Boundary terms in a cluster bound for the spinless t–V model on the chain at n = 2/5

Spinless fermions move on an infinite one-dimensional lattice. The bonds are j–(j+1). Each site has two bonds.

  H = Σ_bonds [−t T_ij + V n_i n_j],

with T_ij = c†_i c_j + h.c. and n_i = c†_i c_i. Here t = 1 and V = 1. There are n = 2/5 fermions per site, and e is the ground-state energy per site.

Take 6 consecutive sites, numbered 1 to 6. Which equalities between the means of equivalent operators raise its lower bound on e most, starting from equal weights?

Bounds are rounded outwards (lower ones down, upper ones up). Gaps and percentages come from the printed numbers.

Averaging a ground state over the lattice's symmetries keeps its energy and gives equivalent terms equal means. So if a cluster operator h has the same total coefficient, for each type of term, as one cell of H − μ Σ n_i, then e − 0.4μ = ⟨h⟩, which is at least the lowest level λ of h over all sectors of particle number. Each bound has its own best μ, and a cluster's means refer to a mixture of the lowest states of h with the right density. The cluster has the bonds 12 23 34 45 56. Equal weights give
  h = −0.2(T_12 + T_23 + T_34 + T_45 + T_56) + 0.2(n_1 n_2 + n_2 n_3 + n_3 n_4 + n_4 n_5 + n_5 n_6) − μ[(1/6)(n_1 + n_2 + n_3 + n_4 + n_5 + n_6)],
and e ≥ −0.5948 at μ ≈ −0.05. The largest sector has 20 states. Some of the means that should agree are (uncertified)
  T_12 0.762, T_23 0.554, T_34 0.543;
  n_1 n_2 0.020, n_2 n_3 0.062, n_3 n_4 0.039;
  n_1 0.398, n_2 0.442, n_3 0.360.

Upper bounds come from trial states. Uncorrelated sites, filled at random, have energy 0.16. A Hartree–Fock state with about equal densities on all sites gives e ≤ −0.5371. A matrix-product state of bond dimension 16 gives e ≤ −0.5465. A gap is the distance from a lower bound to −0.5465, relative to the energy 0.16 + 0.5465 = 0.7065 gained over the uncorrelated sites.

If operators F and G are equivalent in the lattice, a multiple of F − G may be added to h, and the best one forces ⟨F⟩ = ⟨G⟩. Below, operators are averaged over the permutations generated by (1 6)(2 5)(3 4). For the five types of operator whose means disagree most, among simple ones on up to three orbitals, imposing just the most violated relation gives
  T_12 − T_34, with mean 0.219: e ≥ −0.5839;
  T_13 − T_24, with mean 0.126: e ≥ −0.5908;
  n_2 T_56 − n_1 T_45, with mean 0.117: e ≥ −0.5871;
  n_3 T_12 − n_1 T_23, with mean 0.082: e ≥ −0.5889;
  n_2 − n_3, with mean 0.082: e ≥ −0.5917.
Each step below makes such trials and keeps the best, reoptimizing all coefficients.
step | F | G | ⟨F⟩, ⟨G⟩ before | both after | lower bound | its rise as a share of the starting gap
1 | T_12 | T_34 | 0.762, 0.543 | 0.693 | −0.5839 | 23%
2 | n_3 T_12 | n_1 T_23 | 0.216, 0.110 | 0.163 | −0.5751 | 18%
3 | T_12 | T_23 | 0.635, 0.588 | 0.619 | −0.5743 | 1.7%
4 | n_3 T_45 | n_1 T_23 | 0.177, 0.161 | 0.165 | −0.5736 | 1.4%
5 | n_2 | n_1 | 0.406, 0.394 | 0.400 | −0.5735 | 0.2%
6 | T_25 | T_14 | −0.154, −0.168 | −0.161 | −0.5734 | 0.2%
7 | n_2 T_46 | n_1 T_35 | 0.114, 0.110 | 0.112 | −0.5734 | 0%
8 | n_1 n_3 | n_2 n_4 | 0.165, 0.162 | 0.164 | −0.5733 | 0.2%

Steps 2, 4, 6, 7 and 8 bring in operators that h did not contain. Rounded to three decimals, the final certificate, at μ = −0.043, adds to h
  0.059(T_12 − T_34) − 0.076(n_3 T_12 − n_1 T_23) + 0.151(T_12 − T_23) + 0.132(n_3 T_45 − n_1 T_23) + 0.05(n_2 − n_1) + 0.01(T_25 − T_14) + 0.023(n_2 T_46 − n_1 T_35) + 0.033(n_1 n_3 − n_2 n_4).
With 0, 1, 2, … fermions the lowest levels are about 0.00, −0.42, −0.556, −0.556, −0.38, 0.24, 1.04. The proved minimum gives e ≥ −0.5563 − 0.043 × 0.4 = −0.5735. A separate certificate, not shown, has less rounded coefficients, and its own minimum over all particle numbers gives −0.5733.

Optimizing the weights of H's terms imposes 6 relations and gives −0.5734. Whole families add to that:
family | more relations | lower bound | share of that gap closed
+ n_k T_ij | 14 | −0.5725 | 3.3%
+ T_ij | 2 | −0.5733 | 0.4%
+ n_k n_i n_j | 4 | −0.5733 | 0.4%
+ n_i n_j | 2 | −0.5733 | 0.4%
+ the families on up to two orbitals together | 4 | −0.5733 | 0.4%
+ the families on up to three orbitals together | 22 | −0.5723 | 4.1%
The single families' largest mismatches at the optimized weights are n_2 T_36 0.021 against n_1 T_25 0.014; T_14 −0.153 against T_25 −0.171; n_1 n_2 n_4 0.008 against n_2 n_3 n_5 0.007; n_1 n_4 0.158 against n_2 n_5 0.156.
The last row took 0.2 s from a warm start, and the eight chosen relations reach 96% of its gain over their starting point.

The gap 0.0258 of the best bound splits among the terms of H by the difference of their uncertified means:
term | coefficient per site | mean in the bound | in the best trial state | part of the gap
T_ij | −1 | 0.619 | 0.597 | 0.022
n_i n_j | 1 | 0.046 | 0.050 | 0.004

Result: −0.5723 ≤ e ≤ −0.5465, a gap of 3.7%. The lower bound comes from adding the families on up to three orbitals together, by a separate certificate that is not shown. The best mean-field energy found, −0.5371, is too high by 0.0094 to 0.0352.